A one-dimensional mixture of four Bose gases with contact repulsion

Spinless particles fill an infinite line, with ħ = 1, total density 1 and pair potentials λc δ(x − x′). We bound the ground-state energy per particle, E, at λ = 0.05, 0.1, 1 and 10.

Species | Density | Mass | c with A | c with B | c with C | c with D
A (boson) | 0.1 | 1 | 4 | 2 | 1 | 3
B (boson) | 0.2 | 1 | 2 | 6 | 1 | 5
C (boson) | 0.1 | 1 | 1 | 1 | 5 | 4
D (boson) | 0.6 | 1 | 3 | 5 | 4 | 5

Bounds on E and e(γ) are rounded outwards (lower ones down, upper ones up). Gaps come from the printed numbers.

A Lieb–Liniger gas of density n, inverse mass μ and coupling g has the energy density μn³e(γ)/2, with γ = g/(μn). Here e rises from γ at weak coupling to π²/3, and is enclosed from its integral equation, at the unrounded γ. The lowest state of any symmetry is bosonic, so this is a lower bound for any set of species that share μ and g. Split H into such pieces, where the μ's of those that hold a species add to at most its 1/mass, and the g's of those that hold a pair to at most its λc. The pieces' energies add to a lower bound.

λ | Piece | n | μ | g | γ | e(γ) ≥ | Energy
0.05 | ABD | 0.9 | 0.41 | 0.1 | 0.271 | 0.2158 | 0.03225
0.05 | ACD | 0.8 | 0.21 | 0.05 | 0.298 | 0.2344 | 0.01260
0.05 | BCD | 0.9 | 0.2 | 0.05 | 0.278 | 0.2206 | 0.01608
0.05 | BD | 0.8 | 0.18 | 0.05 | 0.347 | 0.2681 | 0.01235
0.05 | A | 0.1 | 0.38 | 0.05 | 1.32 | 0.7847 | 0.00015
0.05 | B | 0.2 | 0.21 | 0.1 | 2.38 | 1.175 | 0.00099
0.05 | C | 0.1 | 0.59 | 0.15 | 2.54 | 1.224 | 0.00036
So E ≥ 0.0747. Unused coupling: BD 0.05, CD 0.1.
0.1 | ABCD | 1 | 0.15 | 0.063 | 0.420 | 0.31580 | 0.02369
0.1 | ABD | 0.9 | 0.28 | 0.137 | 0.544 | 0.39245 | 0.04005
0.1 | ACD | 0.8 | 0.08 | 0.0367 | 0.573 | 0.41019 | 0.00840
0.1 | BCD | 0.9 | 0.074 | 0.0367 | 0.551 | 0.39689 | 0.01071
0.1 | BD | 0.8 | 0.416 | 0.2266 | 0.681 | 0.47205 | 0.05027
0.1 | A | 0.1 | 0.49 | 0.1633 | 3.33 | 1.4357 | 0.00035
0.1 | B | 0.2 | 0.08 | 0.1367 | 8.54 | 2.1961 | 0.00070
0.1 | C | 0.1 | 0.696 | 0.3636 | 5.22 | 1.8050 | 0.00063
So E ≥ 0.1348. Unused coupling: AC 0.0003, AD 0.0633, BC 0.0003, BD 0.0367, CD 0.2636.
1 | ABCD | 1 | 0.27 | 1 | 3.70 | 1.521 | 0.2053
1 | ABD | 0.9 | 0.22 | 1 | 5.05 | 1.777 | 0.1425
1 | BD | 0.8 | 0.503 | 3 | 7.46 | 2.091 | 0.2693
1 | A | 0.1 | 0.51 | 2 | 39.2 | 2.979 | 0.0008
1 | B | 0.2 | 0.007 | 1 | 714 | 3.271 | 0.0001
1 | C | 0.1 | 0.73 | 4 | 54.8 | 3.062 | 0.0011
So E ≥ 0.619. Unused coupling: AD 1, CD 3.
10 | ABCD | 1 | 0.71 | 10 | 14.1 | 2.534 | 0.8996
10 | ABD | 0.9 | 0.287 | 10 | 38.7 | 2.975 | 0.3112
10 | A | 0.1 | 0.003 | 20 | 66700 | 3.288 | 5×10⁻⁶
10 | B | 0.2 | 0.003 | 40 | 66700 | 3.288 | 0.00004
10 | C | 0.1 | 0.29 | 40 | 1380 | 3.280 | 0.0005
10 | D | 0.6 | 0.003 | 30 | 16700 | 3.288 | 0.0011
So E ≥ 1.212. Unused coupling: AD 10, BD 30, CD 30.

From above, a group of species shares one Lieb–Liniger wavefunction, with μ averaged over its particles and g over its pairs. Groups that overlap are independent, and add the mean field λc n n′ for each two of their species. Separate domains divide the line; n is then the density inside one, and its energy is weighted by its share.

λ | Group | Domain (share) | n | μ | g | γ | e(γ) ≤ | Energy
0.05 | A | 1 (0.34) | 5/17 | 1 | 0.2 | 0.680 | 0.4716 | 0.00204
0.05 | B | 1 (0.34) | 10/17 | 1 | 0.3 | 0.510 | 0.3722 | 0.01288
0.05 | C | 1 (0.34) | 5/17 | 1 | 0.25 | 0.850 | 0.5635 | 0.00244
0.05 | D | 2 (0.66) | 10/11 | 1 | 0.25 | 0.275 | 0.2187 | 0.05422
Mean field adds 0.01029, so E ≤ 0.0819.
0.1 | A | 1 (0.34) | 5/17 | 1 | 0.4 | 1.36 | 0.8040 | 0.00348
0.1 | B | 1 (0.34) | 10/17 | 1 | 0.6 | 1.02 | 0.6490 | 0.02246
0.1 | C | 1 (0.34) | 5/17 | 1 | 0.5 | 1.70 | 0.9412 | 0.00407
0.1 | D | 2 (0.66) | 10/11 | 1 | 0.5 | 0.550 | 0.3963 | 0.09826
Mean field adds 0.02059, so E ≤ 0.1489.
1 | AB | 1 (0.35) | 6/7 | 1 | 4 | 4.67 | 1.712 | 0.1887
1 | C | 1 (0.35) | 2/7 | 1 | 5 | 17.5 | 2.657 | 0.0108
1 | D | 2 (0.65) | 12/13 | 1 | 5 | 5.42 | 1.835 | 0.4691
Mean field adds 0.0857, so E ≤ 0.755.
10 | ABC | 1 (0.39) | 40/39 | 1 | 29.375 | 28.6 | 2.877 | 0.6053
10 | D | 2 (0.61) | 60/61 | 1 | 50 | 50.8 | 3.046 | 0.8841
So E ≤ 1.490.

Method | λ = 0.05 | λ = 0.1 | λ = 1 | λ = 10
E ≥, pieces of one species (0.03 s per λ) | 0.0384 | 0.0669 | 0.249 | 0.355
E ≥, pieces of up to two species (0.1 s) | 0.0646 | 0.1154 | 0.506 | 0.803
E ≥, pieces of up to three species (0.2 s) | 0.0747 | 0.1346 | 0.612 | 1.072
E ≥, pieces of up to four species (0.2 s) | 0.0747 | 0.1348 | 0.619 | 1.212
E ≤, all independent | 0.0930 | 0.1760 | 1.340 | 11.256
E ≤, one group | 0.0881 | 0.1615 | 0.824 | 1.503
E ≤, all apart | 0.1020 | 0.1854 | 0.890 | 1.523
E ≤, best grouping | 0.0819 | 0.1489 | 0.755 | 1.490
best gap/upper bound | 8.8% | 9.5% | 18% | 19%